Weighted clusters for a compass–Heisenberg-type model on a four-coordinated cubic net, K = (−1, −1), J = −0.3

Spins 1/2 with Pauli matrices σ = (X, Y, Z) sit on an infinite four-coordinated cubic net. Its 3D cell has twelve sites (A1 to A12), and A6(0,1,1) is A6 shifted by (0,1,1) cells. Each cell's 24 bonds form two symmetry classes:
class 1, K₁ = −1: x-bonds A1–A9, A1–A11, A2–A4, A2–A10, A3–A7, A3–A12, A4–A10, A5–A6(0,1,1), A5–A8(0,1,1), A6–A8, A7–A12, A9–A11 (making triangles)
class 2, K₂ = −1: y-bonds A1–A2, A3–A5, A4–A6, A7–A9(0,1,−1), A8–A11(−1,−1,−1), A10–A12(−1,0,0); z-bonds A1–A3, A2–A5, A4–A7(0,−1,0), A6–A9(0,0,−1), A8–A12(−1,−1,0), A10–A11(−1,0,−1) (making squares)
H = Σ K σᵞᵢσᵞⱼ + J Σ σᵢ·σⱼ counts each bond once, with J = −0.3. Here γ is the bond's own axis. Bound the ground-state energy per site, e.

Bounds are rounded outwards (lower ones down, upper ones up), and a tiny safety margin can shift even round values. Unless stated otherwise, gaps and percentages come from the printed numbers.

Let k₁, k₂ be the means of ⟨σᵞσᵞ⟩ over each class and c₁, c₂ those of ⟨σ·σ⟩ over each class. Then e = −k₁ − k₂ − 0.3 c₁ − 0.3 c₂. A symmetry that permutes the bonds' axes permutes X, Y and Z with them, by a rotation that includes time reversal if the permutation is odd. One bond is diagonal in Bell states, with levels 1.9, 0.7, −1.3, −1.3. Term by term, e ≥ −2 × 1.3 = −2.6000.

Any state bounds e from above. These repeat a unit along the given cell vectors, perhaps with commuting or disjoint gates on top, so that interval arithmetic can evaluate them on the infinite lattice.
optimized unit | repeated by | e ≤
24 unentangled spins | (1,0,0) (0,1,1) (0,1,−1) | −1.6 + 10⁻⁶
24 spins with 48 commuting gates exp(−iθSᶻSᶻ), one a bond, in local axes | (1,0,0) (0,1,1) (0,1,−1) | −1.6848
one 13-site and one 11-site cluster | (1,0,0) (0,1,0) (0,0,2) | −1.6648
one 13-site and one 11-site cluster joined by six 4-site gates | (1,0,0) (0,1,1) (0,1,−1) | −1.6866

For Anderson's cluster bound, spread one cell's total couplings, −12 for k₁, −12 for k₂, −3.6 for c₁ and −3.6 for c₂, over the matching terms in a cluster, to make an operator W. Averaged over its symmetry copies, ⟨W⟩ = 12e in the ground state, so e ≥ λ/12 for its lowest eigenvalue λ. The weights can be tuned, and other terms added with weights that cancel over equivalent places, since neither changes that average. These are five of 38 clusters tried with tuned weights, each the best trade-off of bound and simplicity in its size range, except III, picked as a weaker contrast:
I, A1 with its four neighbours and one further site: A1, A2, A3, A5, A9, A11
II, A1 with its four neighbours and three further sites: A1, A2, A3, A5, A9, A11, A6(0,1,1), A8(0,1,1)
III, an octagon: A1, A2, A4, A7(0,−1,0), A3(0,−1,0), A5(0,−1,0), A6(0,0,1), A9
IV, a class-1 bond with its five neighbours and four further sites: A1, A9, A11, A2, A6(0,0,1), A3, A7(0,−1,1), A5, A4(0,0,1), A4, A5(0,−1,0)
V, a 9-site ring with three of its twelve neighbours: A1, A2, A4, A7(0,−1,0), A9(0,0,−1), A11(0,0,−1), A10(1,0,0), A12, A3, A5, A6, A8(1,1,0)

The table has certified lower bounds on e, with the number of free weights in brackets. The gap is from a row's best bound to the best trial state's energy, relative to that energy's magnitude, 1.6866.
cluster | sites | bonds by class | equal weights | tuned weights | added pair terms | added four-site terms | gap | seconds
I | 6 | 3+4 | −1.9514 | −1.7161 (4) | −1.7147 (10) | −1.7132 (14) | 1.6% | 0.2
II | 8 | 6+4 | −1.8049 | −1.7120 (2) | −1.7109 (6) | −1.7106 (7) | 1.4% | 0.4
III | 8 | 4+4 | −1.8323 | none free | none free | none free | 8.6% | 0.2
IV | 11 | 5+8 | −1.8355 | −1.7044 (10) | −1.6914 (44) | not run | 0.28% | 18
V | 12 | 3+12 | −1.7057 | −1.7057 (2) | −1.7008 (6) | not run | 0.84% | 4
On IV, tuned weights close 88% of the gap from −1.8355 and added pair terms 8.7%. The 6 sites of I beat the 8 of III by 0.1191.

Number the sites of IV from 1 to 11. Each row's terms share its weight evenly.
for | terms | equal weight | mean in a ground state of that W | tuned weight
k₁ | 1–2 | −2.4 | 0.919 | −11.1
k₁ | 1–3, 2–3 | −4.8 | 0.957 | −0.9
k₁ | 4–10, 5–11 | −4.8 | 0.918 | 0
k₂ | 1–4, 2–5 | −3 | 0.160 | −5.7
k₂ | 1–6, 2–7 | −3 | 0.224 | −5.5
k₂ | 4–8, 5–9 | −3 | 0.335 | −0.4
k₂ | 6–8, 7–9 | −3 | 0.865 | −0.4
c₁ | 1–2 | −0.72 | 0.943 | −2.1
c₁ | 1–3, 2–3 | −1.44 | 0.967 | −1.1
c₁ | 4–10, 5–11 | −1.44 | 0.947 | −0.4
c₂ | 1–4, 2–5 | −0.9 | 0.937 | −1.1
c₂ | 1–6, 2–7 | −0.9 | 0.483 | −1.1
c₂ | 4–8, 5–9 | −0.9 | 0.564 | −0.7
c₂ | 6–8, 7–9 | −0.9 | 0.942 | −0.7
Equal weights let k₂ be 0.160 on 1–4 but 0.865 on the equivalent 6–8. Tuning gives these two terms the weights −2.9 and −0.20, and both means become 0.227 in a mixture of the tuned W's lowest states. With these rounded weights, interval Cholesky factorization proves W ≥ −20.4531, so e ≥ −1.7045. The table's −1.7044 comes from a separate certificate, with the weights tuned to seven decimals.

That optimum still tells apart operators that the lattice makes equivalent. Added terms equalize the sets (a), (b) and (c) in turn, each the best of up to four tried, using five of the 34 further free weights.
set | added terms | mean just before its turn | weight
(a) | X₁X₉, X₂X₈ | 0.864 | −3.78
(a) | X₃X₈, X₃X₉ | 0.931 | 3.55
(a) | X₆X₁₀, X₇X₁₁ | 0.912 | 0.23
(b) | X₄X₅ | 0.886 | −0.71
(b) | X₁₀X₁₁ | 0.956 | 0.71
(c) | Y₂Y₄, Z₁Z₅ | 0.049 | 0.08
(c) | Y₁Y₁₀, Z₂Z₁₁ | −0.022 | −0.23
(c) | Y₃Y₇, Z₃Z₆ | 0.096 | 0.15
The 14 earlier weights are now −7.37, −3.13, −1.5, −5.71, −5.03, −0.97, −0.29, −2.19, −0.86, −0.55, −1.34, −0.9, −0.88, −0.48. With this rounding, W ≥ −20.3133, so e ≥ −1.6928, a gain of 0.0117. With unrounded weights, the three steps bring 85%, 8% and 7% of the gain. The table's −1.6914 comes from a separate certificate, with all 44 free weights tuned to seven decimals.

The best lower bound is the table's entry for IV with added pair terms, whose certificate isn't printed. So −1.6914 ≤ e ≤ −1.6866, which is 0.0866 to 0.0914 below the unentangled state's −1.6. Diagonalizing 12 sites with periods (1,0,0) (0,1,0) (0,0,1) gives an uncertified −1.6876.
uncertified mean | optimum of cluster IV | best trial state | difference × coefficient in e
k₁ | 0.9277 | 0.9397 | −0.0120
k₂ | 0.1913 | 0.1734 | 0.0179
c₁ | 0.9486 | 0.9420 | 0.0020
c₂ | 0.9590 | 0.9698 | −0.0032
The last column adds up to 0.0047, which differs from cluster IV's gap of 0.0048 owing to rounding.

Retuning cluster IV, without added terms, at other values of J gives these bounds, beside its uncertified means:
J | e ≥ | k₁ | k₂ | c₁ | c₂
−0.9 | −2.8639 | 0.96 | 0.13 | 0.99 | 0.98
−0.7 | −2.4727 | 0.95 | 0.16 | 0.98 | 0.97
−0.5 | −2.0853 | 0.94 | 0.18 | 0.97 | 0.95
−0.1 | −1.3367 | 0.86 | 0.30 | 0.89 | 0.89
0.1 | −1.1049 | 0.87 | 0.28 | 0.85 | −0.33
0.5 | −1.0001 | 1.00 | 0.00 | 1.00 | −1.00
Used as a trial state at another J, the original ground state has energy e + (c₁ + c₂)(J + 0.3), which can't be below that row's bound. Since e ≤ −1.6866, J = −0.1 gives c₁ + c₂ ≥ (−1.3367 + 1.6866)/0.2 ≥ 1.749 and J = −0.9 gives c₁ + c₂ ≤ (−2.8639 + 1.6866)/(−0.6) ≤ 1.963.